A ring of 21 squares around 1/3 of a flux quantum

· A B · · ·
C D E F G ·
H I ○ ○ J K
L M ○ ○ N O
P Q R S T U

A flux f = 1/3 threads the hole ○, and the lettered unit squares are field-free, with Neumann walls. Bound the lowest eigenvalue λ₁ of the continuum magnetic Laplacian.

Bounds, including those on the difference between two levels, are rounded outwards (lower ones down, upper ones up). Gaps and that difference come from the printed bounds.

For an upper bound, let ψ have constant modulus, and let its phase change only across the strips from the hole to the outside: F, R and S of length 1; BE, HI, JK, LM and NO of length 2. They add like resistors, to Σ1/length = 11/2, so λ₁ ≤ (2π/3)²/(21×11/2) ≤ 0.0380.

From below, split ψ into its means on the squares and a remainder, which costs at least π². That gives 1/λ₁ ≤ 1/a + 1/π², where a is the lowest level of the squares' graph Laplacian, with the phase 2π/3 on QR. Less 0.0205, that matrix has these Gaussian pivots:

square | neighbours | diagonal | pivot
A | B D | 1.9795 | 1.980
B | A E | 1.9795 | 1.474
C | D H | 1.9795 | 1.980
D | A C E I | 3.9795 | 2.796
E | B D F | 2.9795 | 1.656
F | E G | 1.9795 | 1.376
G | F J | 1.9795 | 1.253
H | C I L | 2.9795 | 2.323
I | D H M | 2.9795 | 1.659
J | G K N | 2.9795 | 2.150
K | J O | 1.9795 | 1.514
L | H M P | 2.9795 | 2.353
M | I L Q | 2.9795 | 1.596
N | J O T | 2.9795 | 2.361
O | K N U | 2.9795 | 1.587
P | L Q | 1.9795 | 1.344
Q | M P R | 2.9795 | 0.962
R | Q S | 1.9795 | 0.940
S | R T | 1.9795 | 0.916
T | N S U | 2.9795 | 1.360
U | O T | 1.9795 | 0.00034

All 21 are positive, so a > 0.0205 and λ₁ ≥ 0.0204. On Crouzeix–Raviart triangles of diameter h:

h | edges | Liu's bound | linear Ritz | gap/Ritz | time
1 | 141 | 0.0221 | 0.0268 | 18% | 20 ms
1/2 | 534 | 0.0233 | 0.0253 | 7.9% | 50 ms
1/4 | 2076 | 0.02388 | 0.02462 | 3.0% | 90 ms
1/8 | 8184 | 0.02410 | 0.02439 | 1.2% | 0.4 s

Given Liu's bound on a higher level, Lehmann–Goerisch with quartic elements encloses two.

f | graph bound | given | λ₁ | λ₂ | strips' bound
1/12 | 0.00130 | λ₃ ≥ 0.321 | 0.001547 to 0.001548 | 0.1512 to 0.1513 | π²/4158 ≤ 0.00238
1/6 | 0.00521 | λ₃ ≥ 0.341 | 0.006169 to 0.006170 | 0.1355 to 0.1356 | 2π²/2079 ≤ 0.00950
1/4 | 0.0115 | λ₃ ≥ 0.367 | 0.01379 to 0.01380 | 0.1155 to 0.1156 | π²/462 ≤ 0.0214
1/3 | 0.0204 | λ₃ ≥ 0.393 | 0.02424 to 0.02425 | 0.09476 to 0.09477 | 8π²/2079 ≤ 0.0380
5/12 | 0.0311 | λ₃ ≥ 0.413 | 0.03698 to 0.03699 | 0.07531 to 0.07532 | 25π²/4158 ≤ 0.0594
1/2 | 0.0393 | λ₃ ≥ 0.421 | 0.04691 to 0.04692 | 0.06306 to 0.06308 | 2π²/231 ≤ 0.0855

At f = 1/2 they avoid crossing by 0.0161 to 0.0162, and the lower quartic state has these probabilities, in percent and uncertified:

   ·  8.7  8.0    ·    ·    ·
 9.0  8.6  7.3  4.7  2.5    ·
 8.7  8.3    ○    ○  1.1  0.7
 7.9  7.3    ○    ○  0.2  0.3
 7.2  5.8  2.9  0.7 <0.1  0.1